Ten strictly correlated electrons in a harmonic dot

In the continuous plane, ten electrons have the angle-averaged density ρ of oscillator orbitals of unit length. By radial nodes and angular momentum, the occupations are 1 in (0, 0), 2 in (0, 1), 2 in (0, 2), 1 in (1, 0), 2 in (0, 3) and 2 in (1, 1). Pairs at distance d repel with w = 1/d − 1/√(d² + 16). V is the least mean repulsion of any plan, a joint distribution of the 10 positions with density ρ.

Bounds on V are rounded outwards (lower ones down, upper ones up), and percentages come from the printed numbers unless stated otherwise.

A first bound uses only ∫r²ρ = 1·1 + 2·2 + 2·3 + 1·3 + 2·4 + 2·4 = 30. As Σ_{i<j} d² = 10Σ|r_i|² − |Σr_i|², the mean d² of the 45 pairs is at most (2/9)·30 ≈ 6.67, and since w is falling and convex in d², V is at least 45 times w at that d²: V ≥ 7.9.

Upper bounds. The mean number N(r) within r is 1, 2, … at r = 0.673, 0.961, 1.21, 1.42, 1.62, 1.80, 1.98, 2.19, 2.46. Cut ρ into 2000 thin annuli of equal weight, deal them into 200 equally likely configurations, optimize each one's angles and rotate it at random. Placing electrons at N(r) = t, 1 + t, 2 + t, … for 0 < t < 1 gives V ≤ 12.2520, the zigzag t, 2 − t, 2 + t, 4 − t, 4 + t, … gives 12.1984, and annealing the deal gives 12.1736 (9 s).

Lower bounds. Suppose w ≥ g = u(r) + u(r′) + Σ_{l≤L} K_l(r, r′) cos lθ at all radii and mutual angles θ, where each kernel K_l is positive semidefinite. Summed over all pairs and self-pairs, its term is a sum of squared multipole moments, which average at least those of ρ (zero for l > 0). So V ≥ 9∫ρu + ½∬ρρK₀ − ½Σ∫ρK_l(r, r). A semidefinite program finds g in 18 radial splines, and interval arithmetic checks it everywhere, lowering it slightly where needed. Gaps to the best plan are relative to its repulsion:
L | unknowns | V ≥ | gap | time | g at r = r′ = 1.6
0 | 171 | 6.7001 | 45% | 4 s | 0.117
1 | 342 | 10.1035 | 17% | 7 s | 0.221 + 0.153 cos θ
2 | 513 | 11.4502 | 5.9% | 7 s | 0.293 + 0.260 cos θ + 0.084 cos 2θ
3 | 684 | 11.9633 | 1.7% | 8 s | 0.341 + 0.332 cos θ + 0.139 cos 2θ + 0.044 cos 3θ
4 | 855 | 12.1202 | 0.44% | 10 s | 0.369 + 0.374 cos θ + 0.173 cos 2θ + 0.070 cos 3θ + 0.020 cos 4θ
6 | 1197 | 12.1545 | 0.16% | 13 s | 0.384 + 0.399 cos θ + 0.192 cos 2θ + 0.085 cos 3θ + 0.031 cos 4θ + 0.008 cos 5θ
8 | 1539 | 12.1549 | 0.15% | 19 s | 0.384 + 0.399 cos θ + 0.192 cos 2θ + 0.085 cos 3θ + 0.031 cos 4θ + 0.007 cos 5θ
Terms of g under 0.0005 in size are left out.

So 12.1549 ≤ V ≤ 12.1736. What follows is uncertified. In the best plan, multipole fluctuations account for 4% of the unrounded gap (l = 0), 8% (l = 1), 11% (l = 2), 8% (l = 3), 4% (l = 4) and 2% (l = 5). The rest is any other l, w − g on the plan's pairs, and discretization.

The bound's derivative approximates the Kantorovich potential v = δV/δρ; a trap −v would balance the repulsion. The last three columns are averages over the best plan, for an electron at r and for the count within r:
r | N(r) | ρ | v − v(2.9) | outward force | distance to nearest neighbour | count's variance
0.31 | 0.20 | 0.68 | 2.84 | 0.41 | 1.3 | 0.16
0.53 | 0.61 | 0.72 | 2.74 | 0.61 | 1.2 | 0.24
0.85 | 1.59 | 0.67 | 2.50 | 0.94 | 1.3 | 0.39
1.1 | 2.55 | 0.60 | 2.24 | 1.2 | 1.3 | 0.31
1.3 | 3.42 | 0.56 | 1.99 | 1.4 | 1.3 | 0.27
1.5 | 4.38 | 0.54 | 1.71 | 1.4 | 1.3 | 1.01
1.7 | 5.44 | 0.51 | 1.42 | 1.5 | 1.3 | 0.40
1.9 | 6.55 | 0.46 | 1.13 | 1.4 | 1.4 | 0.40
2.1 | 7.59 | 0.37 | 0.858 | 1.3 | 1.5 | 0.41
2.3 | 8.46 | 0.26 | 0.606 | 1.2 | 1.5 | 0.28
2.6 | 9.34 | 0.13 | 0.275 | 1.0 | 1.7 | 0.22
2.9 | 9.77 | 0.049 | 0 | 0.82 | 1.9 | 0.17

How closely the rounded series for g follow w at r = r′ = 1.6 (rounded and not yet lowered, they can slightly exceed it):
θ | w | L = 1 | L = 2 | L = 4 | L = 8
15° | 2.146 | 0.369 | 0.617 | 0.940 | 1.013
30° | 0.963 | 0.354 | 0.560 | 0.769 | 0.804
45° | 0.578 | 0.329 | 0.477 | 0.564 | 0.570
60° | 0.393 | 0.298 | 0.381 | 0.390 | 0.391
75° | 0.289 | 0.261 | 0.288 | 0.276 | 0.283
90° | 0.224 | 0.221 | 0.209 | 0.216 | 0.223
105° | 0.183 | 0.181 | 0.153 | 0.182 | 0.183
120° | 0.155 | 0.145 | 0.121 | 0.156 | 0.155
150° | 0.126 | 0.088 | 0.110 | 0.122 | 0.125
180° | 0.117 | 0.068 | 0.117 | 0.118 | 0.116

Each program's dual is a relaxed pair distribution. In any plan 10 + 2⟨Σ_{i<j} cos lθ⟩ is a mean square, but these distributions need to keep it nonnegative only for l ≤ L:
l | L = 1 | L = 2 | L = 4 | L = 8 | plan
1 | 0.5 | 0.04 | 0.1 | 0.1 | 0.1
2 | −74 | 1.7 | 0.2 | 0.2 | 0.4
3 | 36 | −63 | 4 | 4 | 4
4 | 81 | 43 | 2.1 | 3 | 1.4
5 | −28 | 14 | −30 | 0.9 | 0.9
6 | −44 | 61 | 59 | 11 | 4

Some of the plan's configurations, as radii and angles from the outermost, with their repulsion before rounding:
2.9 at 0°, 2.5 at 140°, 2.2 at 70°, 1.8 at 225°, 1.6 at 275°, 1.4 at 326°, 1.3 at 177°, 1.1 at 30°, 1.1 at 107°, 0.22 at 258°: repulsion 12.0
2.6 at 0°, 2.5 at 132°, 2.1 at 66°, 1.8 at 220°, 1.8 at 271°, 1.4 at 321°, 1.3 at 172°, 1.0 at 25°, 1.0 at 105°, 0.38 at 248°: repulsion 12.2
2.6 at 0°, 2.4 at 124°, 2.0 at 64°, 1.9 at 270°, 1.8 at 219°, 1.4 at 170°, 1.4 at 318°, 0.99 at 21°, 0.89 at 107°, 0.48 at 244°: repulsion 12.2
2.9 at 0°, 2.1 at 133°, 2.0 at 76°, 2.0 at 228°, 1.9 at 282°, 1.4 at 180°, 1.2 at 329°, 1.2 at 31°, 0.73 at 108°, 0.57 at 252°: repulsion 12.1
2.4 at 0°, 2.3 at 109°, 2.0 at 261°, 2.0 at 208°, 1.7 at 55°, 1.5 at 309°, 1.5 at 160°, 0.83 at 4°, 0.77 at 106°, 0.64 at 236°: repulsion 12.4